A sum of squares for the transverse-field Ising model on an infinite chain with bonds up to third neighbours

Each site has a spin ½ with Pauli matrices X, Y, Z, and a string is a product of these. H is the sum of h over all shifts of the site numbers. Enclose the ground-state energy per site, e₀, for
  (a) h = Z₁Z₂ + Z₁Z₃ + Z₁Z₄ − 2X₁
  (b) h = 2Z₁Z₂ + Z₁Z₃ + Z₁Z₄ − 5X₁
  (c) h = −Z₁Z₂ − Z₁Z₃ − Z₁Z₄ − X₁

Bounds are rounded outwards (lower ones down, upper ones up). Unless stated otherwise, percentages come from the rounded numbers as printed.

(a) Giving each term its own lowest eigenvalue, e₀ ≥ −5. The aim is to write the energy as a constant plus squares A†A, whose means cannot be negative. H is unchanged by shifts. Average the ground state over them, and write ≃ between operators that then have equal means. In A†A, two strings with real coefficients leave a cross term only if they commute, and a relative factor i reverses that. Take
  A₁ = 9 + 2Z₁Z₂ + 3Z₁Z₃ + 4Z₁Z₄ − 8X₁
    A₁² = 174 + 36Z₁Z₂ + 54Z₁Z₃ + 72Z₁Z₄ − 144X₁ + 12Z₂Z₃ + 16Z₂Z₄ + 24Z₃Z₄ ≃ 174 + 72Z₁Z₂ + 70Z₁Z₃ + 72Z₁Z₄ − 144X₁
Let W = A₁², and compare it with the energy term by term:
operator | coefficient in W | in 72h
Z₁Z₂ | 72 | 72
Z₁Z₃ | 70 | 72
Z₁Z₄ | 72 | 72
X₁ | −144 | −144
1 | 174 | 0
So 72h ≃ W − 174 + 2Z₁Z₃. As ⟨W⟩ ≥ 0 and no string's mean exceeds 1 in size, e₀ ≥ (−174 − 2)/72 = −22/9 ≥ −2.4445.

For an upper bound, take the state (unnormalized, with Z = 1 on ↑), repeated every two sites:
  3|↑↑⟩ + 4|↑↓⟩ + 4|↓↑⟩ + 3|↓↓⟩ on sites 1 and 2, with ⟨X₁⟩ = ⟨X₂⟩ = 24/25, ⟨Z₁⟩ = ⟨Z₂⟩ = 0, ⟨Z₁Z₂⟩ = −7/25
A term's mean is the product of its parts' means in the blocks. The terms of h and of its shift by 1 give e₀ ≤ [−7/25 − 2·(24/25) − 2·(24/25)]/2 = −2.06.

Hence −2.4445 ≤ e₀ ≤ −2.06, a gap of 19% of the trial energy's depth below the spectrum's mean (at 0). A ring of 12 sites gives −2.237 (uncertified).

(b) Term by term, e₀ ≥ −9. Average as before. Take
  A₁ = 6Z₂ + 3Z₃ + Z₄ + 2Z₅ + iY₁ − 6iY₂ − iY₃
    A₁†A₁ = 88 + 36Z₂Z₃ + 12Z₂Z₄ + 24Z₂Z₅ − 72X₂ + 6Z₃Z₄ + 12Z₃Z₅ − 6X₃ + 4Z₄Z₅ − 12Y₁Y₂ − 2Y₁Y₃ + 12Y₂Y₃ ≃ 88 + 46Z₁Z₂ + 24Z₁Z₃ + 24Z₁Z₄ − 78X₁ − 2Y₁Y₃
Let W = A₁†A₁:
operator | in W | in 24h
Z₁Z₂ | 46 | 48
Z₁Z₃ | 24 | 24
Z₁Z₄ | 24 | 24
X₁ | −78 | −120
Y₁Y₃ | −2 | 0
1 | 88 | 0
So 24h ≃ W − 88 + 2Z₁Z₂ − 42X₁ + 2Y₁Y₃. Thus e₀ ≥ (−88 − 2 − 42 − 2)/24 = −67/12 ≥ −5.5834.

For an upper bound, start from the state with X₁ = X₂ = 1, repeated every two sites. With c = cos θ and s = sin θ, U = exp(iθG/2) has U†PU = cP + i·sPG if P anticommutes with G. Apply U, with all its repeats, in turn for
  G = Z₂Y₃, c₁ = 40/41, s₁ = −9/41
  G = Y₁Z₂, c₂ = 40/41, s₂ = −9/41
Only products of the fixed strings have nonzero means in the starting state, so ⟨Z₁Z₂⟩ = c₁s₂ = −360/1681, ⟨Z₁Z₃⟩ = c₁s₁c₂s₂ = 129600/2825761, ⟨Z₁Z₄⟩ = ⟨Z₂Z₄⟩ = ⟨Z₂Z₅⟩ = 0, ⟨X₁⟩ = ⟨X₂⟩ = c₁c₂ = 1600/1681, ⟨Z₂Z₃⟩ = s₁c₂ = −360/1681. The terms of h and of its shift by 1 give e₀ ≤ [2·(−360/1681) + 129600/2825761 − 5·(1600/1681) + 2·(−360/1681) − 5·(1600/1681)]/2 ≤ −5.1644.

Hence −5.5834 ≤ e₀ ≤ −5.1644, a gap of 8.1% of the trial energy's depth below the spectrum's mean (at 0). A ring of 12 sites gives −5.225.

(c) Term by term, e₀ ≥ −4. Average as before. Take
  A₁ = 3 − Z₁Z₂ − 4Z₁Z₄ − 2X₁ + 2Z₂Z₄ − iY₁Z₂ − iZ₁Y₃ + iZ₂Y₃
    A₁†A₁ = 37 − 28Z₁Z₂ − 28Z₁Z₄ − 10X₁ + 20Z₂Z₄ + 2Y₁Y₃ ≃ 37 − 28Z₁Z₂ − 28Z₁Z₄ − 10X₁ + 20Z₁Z₃ + 2Y₁Y₃
  A₂ = 5Z₁ − 5Z₃ − iY₁ + iY₃
    A₂†A₂ = 52 − 50Z₁Z₃ − 10X₁ − 10X₃ − 2Y₁Y₃ ≃ 52 − 50Z₁Z₃ − 20X₁ − 2Y₁Y₃
Let W = A₁†A₁ + A₂†A₂:
operator | in W | in 30h
Z₁Z₂ | −28 | −30
Z₁Z₃ | 20 − 50 = −30 | −30
Z₁Z₄ | −28 | −30
X₁ | −10 − 20 = −30 | −30
Y₁Y₃ | 2 − 2 = 0 | 0
1 | 37 + 52 = 89 | 0
So 30h ≃ W − 89 − 2Z₁Z₂ − 2Z₁Z₄. Thus e₀ ≥ (−89 − 2 − 2)/30 = −31/10 = −3.1.

For an upper bound, start from the uniform mixture with Z₁Z₂ = Z₁Z₃ = 1, repeated every two sites. Apply U, with all its repeats, in turn for
  G = Y₁Z₂, c₁ = 40/41, s₁ = −9/41
  G = Z₁Y₂, c₂ = 40/41, s₂ = −9/41
Then ⟨Z₁Z₂⟩ = ⟨Z₁Z₄⟩ = ⟨Z₂Z₃⟩ = ⟨Z₂Z₅⟩ = c₁c₂ = 1600/1681, ⟨Z₁Z₃⟩ = c₁² = 1600/1681, ⟨X₁⟩ = −s₁c₂ = 360/1681, ⟨Z₂Z₄⟩ = c₂² = 1600/1681, ⟨X₂⟩ = −c₁s₂ = 360/1681. The terms of h and of its shift by 1 give e₀ ≤ [−1600/1681 − 1600/1681 − 1600/1681 − 360/1681 − 1600/1681 − 1600/1681 − 1600/1681 − 360/1681]/2 = −5160/1681 ≤ −3.0696.

Hence −3.1 ≤ e₀ ≤ −3.0696, a gap of 0.99% of the trial energy's depth below the spectrum's mean (at 0). A ring of 12 sites gives −3.083. Of the unrounded lower bound's slack in that ring, in shares rounded to add up, the squares in turn hold 66%, 12%, and the leftover terms 22%.